Quenched free energy of a disordered gas of trimers on a chain

Rods cover three consecutive sites of an infinite chain without overlapping. A step adds a site, with weight u if a rod starts there or v if it is empty. Steps are independently of type A with v = 2 or B with v = 1, equally likely, and u = 1 throughout. Bound γ = lim ⟨ln Z⟩/N = −βf per step.

Bounds are rounded outwards (lower ones down, upper ones up), and the gaps between them come from the printed numbers.

The state is how many further sites are already covered, 0, 1 or 2. From the old state (row) to the new (column), the transfer matrices are A = [2 0 1; 1 0 0; 0 1 0] and B = [1 0 1; 1 0 0; 0 1 0].

By Jensen, averaging Z itself bounds γ from above: (1/2)A + (1/2)B = [3 0 2; 2 0 0; 0 2 0]/2 has the characteristic polynomial 2λ³ − 3λ² − 2 and top eigenvalue 1.8064, so γ ≤ 0.5914. Multiplying each type's matrix by some c > 0 only adds ⟨ln c⟩ to γ, but can improve this annealed bound (Morita). Annealing shifts the types' frequencies to 0.603 and 0.397, and c = (2, 3) counters that. It gives [7 0 5; 5 0 0; 0 5 0]/2, with eigenvalue 4.3324, and subtracting (1/2) ln 2 + (1/2) ln 3 leaves γ ≤ 0.5703. Such weights on runs of 2, 3 and 4 steps give 0.570135, 0.570124 and 0.5701145. From below, ln Z is convex in the entries' logarithms, so each entry may be replaced by its geometric mean: [1.4142 0 1; 1 0 0; 0 1 0] has eigenvalue 1.7433, and γ ≥ 0.5557.

End the product of matrices with the column e = (3, 2, 1), which doesn't change γ. A step M after the k steps W multiplies Z by a weighted mean of the ratios of WMe's components to We's, whatever came earlier. So the mean logarithms of the least and greatest ratio bound γ.
k = 0: Ae = (7, 3, 2): 3/2 to 7/3; Be = (4, 3, 2): 4/3 to 2. So (1/2) ln(3/2) + (1/2) ln(4/3) ≤ γ ≤ (1/2) ln(7/3) + (1/2) ln 2, or 0.346 ≤ γ ≤ 0.771.
k = 1: AAe = (16, 7, 3): 3/2 to 7/3; ABe = (10, 4, 3): 4/3 to 3/2; BAe = (9, 7, 3): 3/2 to 7/3; BBe = (6, 4, 3): 4/3 to 3/2. So (1/2) ln(3/2) + (1/2) ln(4/3) ≤ γ ≤ (1/2) ln(7/3) + (1/2) ln(3/2), or 0.346 ≤ γ ≤ 0.627.
k = 2: AAAe = (35, 16, 7): 35/16 to 7/3; AABe = (23, 10, 4): 4/3 to 23/16; ABAe = (21, 9, 7): 21/10 to 7/3; ABBe = (15, 6, 4): 4/3 to 3/2; BAAe = (19, 16, 7): 19/9 to 7/3; BABe = (13, 10, 4): 4/3 to 13/9; BBAe = (12, 9, 7): 2 to 7/3; BBBe = (9, 6, 4): 4/3 to 3/2. So 0.514 ≤ γ ≤ 0.617.
k = 3: AAAAe = (77, 35, 16): 35/16 to 16/7; AAABe = (50, 23, 10): 10/7 to 23/16; AABAe = (49, 21, 9): 21/10 to 9/4; AABBe = (34, 15, 6): 34/23 to 3/2; ABAAe = (45, 19, 16): 19/9 to 16/7; ABABe = (30, 13, 10): 10/7 to 13/9; ABBAe = (31, 12, 9): 2 to 9/4; ABBBe = (22, 9, 6): 22/15 to 3/2; BAAAe = (42, 35, 16): 35/16 to 16/7; BAABe = (27, 23, 10): 27/19 to 23/16; BABAe = (28, 21, 9): 21/10 to 9/4; BABBe = (19, 15, 6): 19/13 to 3/2; BBAAe = (26, 19, 16): 19/9 to 16/7; BBABe = (17, 13, 10): 17/12 to 13/9; BBBAe = (19, 12, 9): 2 to 9/4; BBBBe = (13, 9, 6): 13/9 to 3/2. So 0.554 ≤ γ ≤ 0.603.

Gaps are relative to the plain annealed bound's excess over the last row's midpoint, 0.0213.
k | sequences | γ ≥ | γ ≤ | gap | time
3 | 16 | 0.554 | 0.603 | 230% | <0.01 s
4 | 32 | 0.554 | 0.581 | 127% | <0.01 s
5 | 64 | 0.5653 | 0.5740 | 41% | <0.01 s
6 | 128 | 0.5685 | 0.5740 | 26% | <0.01 s
7 | 256 | 0.5693 | 0.5711 | 8.5% | <0.01 s
8 | 512 | 0.56938 | 0.57038 | 4.7% | <0.01 s
10 | 2,048 | 0.57005 | 0.57023 | 0.85% | 0.01 s
12 | 8,192 | 0.570095 | 0.570128 | 0.15% | 0.05 s
14 | 32,768 | 0.5701108 | 0.5701173 | 0.031% | 0.2 s
16 | 131,072 | 0.5701131 | 0.5701148 | 0.0080% | 0.7 s
18 | 524,288 | 0.57011366 | 0.57011401 | 0.0016% | 2 s

The periodic chain AB = [2 1 2; 1 0 1; 1 0 0] grows at 0.5624 per step, below γ. Long pure stretches, with eigenvalues 2.2056 and 1.4656, give 0.5866, above γ.